Making a bootstrap see the offset charge of a loop of three Josephson junctions

Superconducting islands 1 and 2 and the ground, 0, are joined by the junctions 1–0, 1–2 and 2–0. A junction of the default area, 1, has capacitance C and Josephson energy 0.5, in units of e²/2C. H = 4(n − g)ᵀc⁻¹(n − g) + V, where c is the capacitance matrix in units of C, nⱼ = −i ∂/∂φⱼ counts Cooper pairs, with no cut-off, the offset charges are g = (0.3, 0), and
  V = −0.5 cos φ₁ − 0.5 cos φ₂ − 0.5 cos(φ₁ − φ₂).
Bound the ground energy E₀.

Bounds, including those on the charging energy, ε and the shift, are rounded outwards (lower ones down, upper ones up). Gaps and percentages come from the printed numbers.

Here c = [2, −1; −1, 2], so the charging energy at g = 0 is (8n₁² + 8n₁n₂ + 8n₂²)/3. With the offsets it is (200n₁² + 200n₁n₂ + 200n₂² − 120n₁ − 60n₂ + 18)/75. With uⱼ = exp(iφⱼ), n − g has the same commutators as n, so squares alone can't prove more than the ground energy at g = 0. But charges are integers, which makes each of these products P nonnegative:
  n₁(n₁ − 1), n₂(n₂ − 1), (n₁ + n₂)(n₁ + n₂ − 1), (n₁ − n₂)(n₁ − n₂ − 1)

Subtracting
  0.5n₁(n₁ − 1) + 0.5(n₁ + n₂)(n₁ + n₂ − 1)
leaves the charging energy (250n₁² + 250n₁n₂ + 325n₂² − 90n₁ − 45n₂ + 36)/150, which is at least 0.186 for all real n. Its offset can only raise the energy, so E₀ ≥ 0.186 + min ε, where ε is the local energy of any exp F under (10n₁² + 10n₁n₂ + 13n₂²)/6 + V. Take
  F = 0.27 cos φ₁ + 0.2 cos φ₂ + 0.2 cos(φ₁ − φ₂)
  ∂₁F = −0.27 sin φ₁ − 0.2 sin(φ₁ − φ₂)
  ∂₂F = −0.2 sin φ₂ + 0.2 sin(φ₁ − φ₂)
  ε = (−1769 − 1240 cos φ₁ − 1340 cos φ₂ + 729 cos 2φ₁ + 540 cos(φ₁ + φ₂) − 1340 cos(φ₁ − φ₂) + 520 cos 2φ₂ + 540 cos(2φ₁ − φ₂) + 640 cos(φ₁ − 2φ₂) + 520 cos(2φ₁ − 2φ₂))/12000
A sum of squares proves ε ≥ −0.38, so E₀ ≥ −0.194. On the charge states (−1, 1), (0, 0), (0, 1), (1, −1), (1, 0),
  H = [278/75, −0.25, −0.25, 0, 0; −0.25, 0.24, −0.25, −0.25, −0.25; −0.25, −0.25, 158/75, 0, −0.25; 0, −0.25, 0, 158/75, −0.25; 0, −0.25, −0.25, −0.25, 98/75],
and the vector (0.08, 1, 0.17, 0.16, 0.27) gives E₀ ≤ 0.073.

Level L imposes ⟨O†O⟩ ≥ 0 on products of up to L of V's exponentials, or up to L − 1 and one charge, and ⟨O†PO⟩ ≥ 0 on products of up to L − 1. The duals are checked exactly. The gap is the distance to the best upper bound, relative to the shift E₀(g) − E₀(0) ≈ 0.193.

L | free moments | lower bound without P | with P | gap | seconds
1 | 20 | −0.31 | −0.20 | 1.2 | 0.02
2 | 98 | −0.1671 | 0.0228 | 0.037 | 0.4
3 | 248 | −0.163617 | 0.029833 | 3.1×10⁻⁴ | 7

A trial state with all |nⱼ| ≤ 15 gives E₀ ≤ 0.029893. At g = 0, the last bound without P and a similar trial state put E₀(0) in [−0.163617, −0.163592], so the shift lies in [0.193425, 0.193510]. At level 2 the heaviest term with P is about 0.75 O†PO, with P = (n₁ + n₂)(n₁ + n₂ − 1) and O ≈ 1 − 0.1u₂⁻¹ − 0.1u₁⁻¹ − 0.1u₁u₂⁻¹ + 0.1u₁⁻¹u₂, rounded to tenths and without any smaller terms.

kept at level 2 (selected cases) | lower bound | part of the full gain
no P | −0.1671 | 0%
only ⟨P⟩ ≥ 0 | −0.0421 | 65.8%
only single islands' P | 0.0051 | 90.7%
only P = n₁(n₁ − 1) | −0.0223 | 76.3%
only P = n₂(n₂ − 1) | −0.1671 | 0%
only P = (n₁ + n₂)(n₁ + n₂ − 1) | −0.0223 | 76.3%
everything | 0.0228 | 100%

The last optimum without P has ⟨n⟩ = g, and its least ⟨P⟩ is ⟨n₁(n₁ − 1)⟩ = −0.16, which no integer charge allows.

As the first offset varies:

g₁ | E₀, from level 2 and a trial state
0 | [−0.1671, −0.1635]
0.1 | [−0.1456, −0.1408]
0.2 | [−0.0801, −0.0741]
0.4 | [0.1419, 0.1491]